Sums of squares for the gap of a 5-state chain with a matrix-product ground state

On an infinite chain with the states |0⟩, |1⟩, |2⟩, |3⟩, |4⟩, Ω has amplitudes ⋯A(s₁)A(s₂)⋯, where
A(0) = [[1,0,0], [0,−2,0], [0,0,2]]
A(1) = [[0,1,0], [0,0,−1], [2,0,0]]
A(2) = [[0,1,0], [0,0,1], [−1,0,0]]
A(3) = [[1,0,0], [0,1,0], [0,0,−1]]
A(4) = [[0,0,1], [1,0,0], [0,−1,0]]
In H = Σhᵢ, each h projects 2 adjacent sites on the kernel of their density matrix in Ω. Bound the bulk gap Δ.

All bounds are rounded outwards (lower ones down, upper ones up). The factor after “at least” comes from the printed bounds, and is rounded down.

The entries of A(s₁)A(s₂) give the 2-site states that occur in Ω:
(1,1): |00⟩ + |03⟩ + |14⟩ + |24⟩ + |30⟩ + |33⟩ + 2|41⟩ − |42⟩
(1,2): |01⟩ + |02⟩ − 2|10⟩ + |13⟩ − 2|20⟩ + |23⟩ + |31⟩ + |32⟩ − |44⟩
(1,3): |04⟩ − |11⟩ + |12⟩ − |21⟩ + |22⟩ + |34⟩ + 2|40⟩ − |43⟩
(2,1): −2|04⟩ − 2|11⟩ + |12⟩ + 2|21⟩ − |22⟩ + |34⟩ + |40⟩ + |43⟩
(2,2): 4|00⟩ − 2|03⟩ + |14⟩ − |24⟩ − 2|30⟩ + |33⟩ + |41⟩ + |42⟩
(2,3): 2|01⟩ − 2|02⟩ − 2|10⟩ + |13⟩ + 2|20⟩ − |23⟩ − |31⟩ + |32⟩ + |44⟩
(3,1): 4|01⟩ − 2|02⟩ + 2|10⟩ + 2|13⟩ − |20⟩ − |23⟩ − 2|31⟩ + |32⟩ − |44⟩
(3,2): −2|04⟩ + 2|11⟩ + 2|12⟩ − |21⟩ − |22⟩ + |34⟩ + 2|40⟩ − |43⟩
(3,3): 4|00⟩ − 2|03⟩ + 2|14⟩ − |24⟩ − 2|30⟩ + |33⟩ + |41⟩ − |42⟩
They span 9 of 25 dimensions. Products of length 2 span all 3×3 matrices and 3 sites have exactly 9 zero-energy states. So on any longer stretch those differ only by their end indices, and Ω is the infinite chain's only one. The range of h, split into the parts P that it does not mix, is the orthogonal complement, spanned by these vectors:
P₁: |03⟩ − |30⟩; |00⟩ + |03⟩ − |24⟩ + |30⟩ − |41⟩; |00⟩ + |30⟩ − 2|33⟩; |03⟩ + 2|14⟩ − |41⟩ + |42⟩; 2|24⟩ − |30⟩ + |33⟩ − |41⟩
P₂: |01⟩ + |02⟩ − |32⟩ + |44⟩; |13⟩ − |23⟩ + |31⟩ − |32⟩; |01⟩ + |02⟩ − |13⟩ + |20⟩ − |44⟩; |13⟩ + |20⟩ + |23⟩ − |32⟩ − |44⟩; |01⟩ − |02⟩ − |13⟩ + |23⟩ + |31⟩ − |32⟩; |10⟩ + |13⟩ + |20⟩ + 2|31⟩ + |32⟩
P₃: |04⟩ + |11⟩ + |21⟩ + |40⟩ + |43⟩; |04⟩ + |12⟩ − |22⟩ + |34⟩ − |40⟩; |04⟩ + |12⟩ + |21⟩ − |22⟩ − |34⟩ − |43⟩; |04⟩ − |12⟩ − 2|22⟩ + |40⟩; |21⟩ + |34⟩ − |40⟩ − 2|43⟩

The transfer map E(X) = ΣA(s)XA(s)ᵀ is [[2,2,1], [1,5,2], [5,1,5]] on X₁₁,X₂₂,X₃₃ and [[−1,0,1], [−1,−5,−3], [1,−1,1]] on X₁₂,X₂₃,X₃₁ (likewise transposed). From (x − 2)²(x − 8)(x³ + 5x² − 5x − 14)² = 0 its top eigenvalue is λ = 8, with left eigenvector L = diag(1, 1, 1) and right R = diag(7, 13, 16). The next in modulus is −5.446, so the correlation length is 2.60.

One site has density matrix [[123,0,0,−51,0], [0,57,−17,0,0], [0,−17,36,0,0], [−51,0,0,36,0], [0,0,0,0,36]]/288. A single mode Σₓe^(ikx)(Oₓ − ⟨O⟩)Ω is orthogonal to Ω, so Δ is at most its energy f/S, where f and S are the Fourier sums over all x of ⟨O₀†HOₓ⟩ and of the connected Cₓ = ⟨O₀†Oₓ⟩. The 9 best distinct bounds from the |s⟩⟨t| (all of these have ⟨O⟩ = 0), with k the best multiple of π/2 or π/3 for each O:
O | C₀, C₁, C₂ | f | k | S | Δ ≤
|0⟩⟨1| | 19/96, −17/1152, 17/768 | 0.165 + 0.00639 cos k | π | 0.360 | 0.441
|0⟩⟨2| | 1/8, −19/576, 125/6144 | 0.09228 − 0.01011 cos k | π | 0.3036 | 0.338
|0⟩⟨4| | 1/8, −17/1152, 143/6144 | 0.0906 + 0.00419 cos k | π | 569/1992 | 0.303
|1⟩⟨0| | 41/96, −17/1152, 17/768 | 0.322 + 0.0326 cos k | π | 0.589 | 0.492
|1⟩⟨3| | 1/8, −31/2304, 19/3072 | 0.0972 + 0.0145 cos k | π | 0.203 | 0.408
|1⟩⟨4| | 1/8, 59/2304, 11/9216 | 0.09359 + 0.01730 cos k | 0 | 0.1825 | 0.608
|2⟩⟨0| | 41/96, −19/576, 125/6144 | 0.4918 + 0.06843 cos k | π | 0.6057 | 0.699
|2⟩⟨3| | 1/8, −5/1152, 5/1024 | 0.15035 + 0.029889 cos k | π | 221/1328 | 0.724
|4⟩⟨0| | 41/96, −17/1152, 143/6144 | 0.464 + 0.0389 cos k | π | 0.588 | 0.723
Optimizing a plane wave of one tensor B that replaces the A's on 1, 2, 3 sites (36, 180, 900 parameters, 6 s) gives Δ ≤ 0.0372, 0.0318, 0.0310 at k = π.

Lower bounds. Let εₘ be the least nonzero level of m consecutive terms with open ends. Terms more than 1 apart commute, so their products are ≥ 0, and ‖h‖ ≤ 1. Squaring the block and adding its translates, as Knabe did, then gives Δ ≥ (mεₘ − 1)/(m − 1), which no length below makes positive. More flexibly, a semidefinite program makes Σᵢⱼhᵢhⱼ/(m − |i − j|) − γΣhᵢ/m + Y⊗1 − 1⊗Y ≥ 0 on the block, where Y acts on the excited states of m − 1 terms, within each class of strings that they connect. Over all translates Y cancels and only distant products are missing, so H² ≥ γH and Δ ≥ γ.
m | largest matrix | εₘ ≥ | unknowns in Y | γ | seconds
2 | 42 | 0.1056 | 51 | fails (≈ −0.57) | 0.06
3 | 209 | 0.0868 | 2301 | fails (≈ −0.031) | 6

So Δ ≤ 0.0310, and none of these lower bounds is positive. The level ε₃ exceeds Δ by a factor of at least 2.8. A ring of 6 sites has gap 0.0310 (uncertified).